Cutting a C₁₂H₁₂ hydrocarbon with one square into fragments: lower bounds in the Hubbard model

The molecule is C₁₂H₁₂, with the SMILES C=CC=CC1=CC=C1C(=C)C=C. Its 12 carbons, numbered in that order, have one π orbital each, and the 12 bonds are 1–2–…–10, 11–12, 5–8 and 9–11. The Hamiltonian is H = −Σ tᵢⱼhᵢⱼ + U Σ nᵢ↑nᵢ↓, where hᵢⱼ = Σσ (c†ᵢσ cⱼσ + h.c.) hops along a bond. The hopping tᵢⱼ is 1.1 on 1–2, 3–4, 9–10 and 11–12, 0.9 on 2–3, 4–5, 8–9 and 9–11, and 1 on the other bonds, with U = 3.

We bound E₀, the lowest energy of this finite lattice model with 12 π electrons, using interacting pieces of at most six atoms.

Bounds are rounded outwards (lower ones down, upper ones up), unless marked “about”. Gaps and percentages come from the printed numbers.

From above, the best determinant found, which breaks spin symmetry with |n↑ − n↓| up to 0.75, gives −6.936 and a Lanczos vector of spin 0 over 853,776 determinants gives E₀ ≤ −8.174, with a hopping energy of −12.5. For a lower bound, put xᵢ = nᵢ − 1 and qᵢ = xᵢ²/2. Since Σxᵢ = 0, the on-site terms equal 3Σqᵢ. If H is cut into pieces, E₀ is at least the sum of their lowest eigenvalues, each taken over all electron numbers N and spins S (Anderson's bound).

Start with the stars (an atom and its neighbours). A piece that lies inside a larger one is dropped. Each term is shared equally among those of the nine pieces that contain it. Like pieces share a row.

piece | how many | N, S | energy ≥
−1.1h₁₂ − 0.45h₂₃ + 3q₁ + 1.5q₂ + q₃ | 2 | 3, 1/2 | −1.4692
−0.45h₂₃ − 0.55h₃₄ + 1.5q₂ + q₃ + q₄ | 1 | 3, 1/2 | −0.8851
−0.55h₃₄ − 0.45h₄₅ + q₃ + q₄ + 0.75q₅ | 1 | 3, 1/2 | −0.9436
−0.45h₄₅ − 0.5(h₅₆ + h₅₈) + q₄ + q₆ + 0.75(q₅ + q₈) | 2 | 4, 1 | −1.1919
−(1/2)(h₅₆ + h₆₇) + (3/4)q₅ + q₆ + q₇ | 2 | 3, 1/2 | −0.9389
−0.45(h₈₉ + h₉,₁₁) − 1.1h₉,₁₀ + 0.75q₈ + q₉ + 3q₁₀ + 1.5q₁₁ | 1 | 4, 1 | −1.6779

So E₀ ≥ −2×1.4692 − 0.8851 − 0.9436 − 2×1.1919 − 2×0.9389 − 1.6779 = −10.7066. The pieces' ground states disagree: ⟨h₂₃⟩ is 0.59 in {1, 2, 3} but 0.91 in {2, 3, 4} (the trial state has 0.66), and ⟨q₈⟩ is 0.045 in {8, 9, 10, 11} but 0.198 in {5, 7, 8, 9} (the trial state has 0.117). Moving a little of a term to the piece where it contributes the higher energy raises the sum.

The next table tunes the shares, then adds a free-electron piece that spans the whole graph (its minimum is −Σ|one-electron levels|), and then lets overlapping pieces trade terms Sᵢ·Sⱼ, xᵢxⱼ and longer hops that cancel in the sum. A linking piece is a bond that those rings miss, with its neighbours if that makes at most six.

pieces | how many | atoms in each | equal | tuned | free piece | trades | gap/hopping energy | seconds
bonds | 12 | 2 | −16.701 | −16.633 | −11.934 | −11.934 | 30% | 0.9
stars | 9 | 3–4 | −10.707 | −9.531 | −9.349 | −9.313 | 9.1% | 1.5
connected triples | 15 | 3 | −11.711 | −10.407 | −9.844 | −9.759 | 13% | 2.5
squares with linking pieces | 6 | 4–6 | −10.029 | −8.767 | −8.767 | −8.602 | 3.4% | 7.1
connected sets of four | 19 | 4 | −11.566 | −8.900 | −8.900 | −8.708 | 4.3% | 7.9
bonds with all their neighbours | 6 | 4–6 | −10.247 | −8.536 | −8.536 | −8.421 | 2.0% | 12

For the bonds with all their neighbours, the three steps remove 83%, 0% and 6% of the equal shares' gap. Without the free piece, the tuned bonds do worse than simply dropping U, which gives about −14.48.

Here is a whole certificate on the bonds with all their neighbours, with the shares from the column “tuned” rounded. Two pieces are left with no terms. A piece's slack is its mean in the trial state less its bound.

piece | copies | N, S | energy ≥ | slack
−1.1h₁₂ − 0.8h₂₃ − 0.2h₃₄ + 3q₁ + 3.1q₂ + 1.45q₃ − 0.3q₄ | 1 | 3, 1/2 or 5, 1/2 | −1.692 | 0.048
−0.1h₂₃ − 0.9h₃₄ − 0.6h₄₅ − 0.1q₂ + 1.55q₃ + 3.25q₄ + 0.4q₅ | 1 | 3, 1/2 or 5, 1/2 | −1.295 | 0.154
−0.3(h₄₅ + h₈₉) − (h₅₆ + h₅₈ + h₆₇ + h₇₈) + 0.05q₄ + 2.6q₅ + 3(q₆ + q₇) + 3.15q₈ − 0.25q₉ | 1 | 6, 0 | −2.740 | 0.135
−0.6h₈₉ − 1.1(h₉,₁₀ + h₁₁,₁₂) − 0.9h₉,₁₁ − 0.15q₈ + 3.25q₉ + 3(q₁₀ + q₁₁ + q₁₂) | 1 | 4, 0 or 6, 0 | −2.822 | 0.038

So E₀ ≥ −1.692 − 1.295 − 2.740 − 2.822 = −8.549. The slacks add up to 0.375, which is this certificate's gap, and 41% of that lies in the piece on {2, 3, 4, 5}. The best entry in the table of all the cuts gives −8.421 ≤ E₀ ≤ −8.174.